A metal ion with 7 nuclei, in a field

An electron spin 1/2 has H = 300 Sᶻ + Σ A S·I (model values, MHz) with 1 × ⁵¹V (I = 7/2, A = 40) and 6 × ¹H (I = 1/2, A = 3). Bound the lowest energy E at M = Sᶻ + Σ Iᶻ = −3, 0 and 2.

Bounds are rounded outwards (lower ones down, upper ones up), and the pieces' minima and the coefficients in Hψ/ψ are rounded down. Gains and percentages come from the printed bounds.

A star of bonds has no sign problem, so by Perron–Frobenius each group's total spin K is maximal in the lowest state, K = (7/2, 3). Give each a piece A S·K + βSᶻ − μm, with m = Sᶻ + Kᶻ. These sum to H − μM if Σβ = 300 + μ, and then E ≥ μM + the sum of their minima. Their lower Breit–Rabi levels are −A/4 − μm − ½√(A²(K+½)² + 2Aβm + β²), or AK/2 ± β/2 − μm in the stretched states m = ±(K+½). With μ = 0, β = (280, 20) gives E ≥ −216.882 − 14.983 = −231.865 at every M.

Barta's bound is E ≥ min Hψ/ψ for any ψ > 0, with the off-diagonal elements made negative. View a group as 2K qubits with n up, and take ψ = Π zⁿ. To the diagonal energy, flip-flops add −Σ|A|z(2K − n)/2 with the electron up, and −Σ|A|n/(2z) with it down.

M = −3. The basis state Sᶻ = −1/2, Kᶻ = (1/2, −3) gives E ≤ −(300 + 40×1/2 − 3×3)/2 = −155.5. With μ = −18.6 the minima are:
  A = 40, β = 290, at m = −1: −10 − 18.6 − ½√(160² − 23200 + 290²) ≥ −175.655
  A = 3, β = −8.6, at m = −7/2 (stretched): 4.5 + 4.3 − 65.1 ≥ −56.300
So E ≥ −175.655 − 56.300 + 55.8 = −176.155. With z = (1.97, 0.0524), Hψ/ψ is at least:
  electron up, Σn = 3: −200.772 + 59.4n₁ + 1.578n₂, least at (0, 3): −196.038
  electron down, Σn = 4: −75.5 − 30.153n₁ − 30.126n₂, least at (4, 0): −196.112
So E ≥ −196.112 by Barta. Diagonalizing 9 states certifies [−176.0880, −176.0879], with ⟨Kᶻ⟩ ≈ (0.44, −3.00).

M = 0. The basis state Sᶻ = −1/2, Kᶻ = (7/2, −3) gives E ≤ −(300 + 40×7/2 − 3×3)/2 = −215.5. With μ = −14 the minima are:
  A = 40, β = 289.9, at m = 3: −10 + 42 − ½√(160² + 69576 + 289.9²) ≥ −179.671
  A = 3, β = −3.9, at m = −7/2 (stretched): 4.5 + 1.95 − 49 ≥ −42.550
So E ≥ −179.671 − 42.550 = −222.221. With z = (2.5, 1), Hψ/ψ is at least:
  electron up, Σn = 6: −283.5 + 70n₁ + 3n₂, least at (0, 6): −265.5
  electron down, Σn = 7: −75.5 − 28n₁ − 3n₂, least at (7, 0): −271.5
So E ≥ −271.5 by Barta. Diagonalizing 14 states certifies [−222.2196, −222.2195], with ⟨Kᶻ⟩ ≈ (3.48, −3.00).

M = 2. The basis state Sᶻ = −1/2, Kᶻ = (7/2, −1) gives E ≤ −(300 + 40×7/2 − 3×1)/2 = −218.5. With μ = −1.6 the minima are:
  A = 40, β = 260.4, at m = 3: −10 + 4.8 − ½√(160² + 62496 + 260.4²) ≥ −202.624
  A = 3, β = 38, at m = −3/2: −0.75 − 2.4 − ½√(10.5² − 342 + 38²) ≥ −20.559
So E ≥ −202.624 − 20.559 − 3.2 = −226.383. With z = (3.8, 63), Hψ/ψ is at least:
  electron up, Σn = 8: −1023.5 + 96n₁ + 96n₂, least at (7, 1): −255.5
  electron down, Σn = 9: −75.5 − 25.264n₁ − 1.524n₂, least at (7, 2): −255.396
So E ≥ −255.5 by Barta. Diagonalizing 11 states certifies [−225.1913, −225.1912], with ⟨Kᶻ⟩ ≈ (3.48, −1.00).

Each bound's distance from the upper end of E's enclosure, relative to that end's gain below the basis state. The last two bounds optimize a log ψ that is quadratic in the n's:
M | gain | pieces | Barta | quadratic, lower | quadratic, upper
−3 | 20.5879 | 0.33% | 97.3% | −176.0880 (<0.01%) | −176.0879 (<0.01%)
0 | 6.7195 | 0.022% | 733% | −222.2196 (<0.01%) | −222.2195 (<0.01%)
2 | 6.6912 | 18% | 453% | −225.81 (9.2%) | −225.1911 (<0.01%)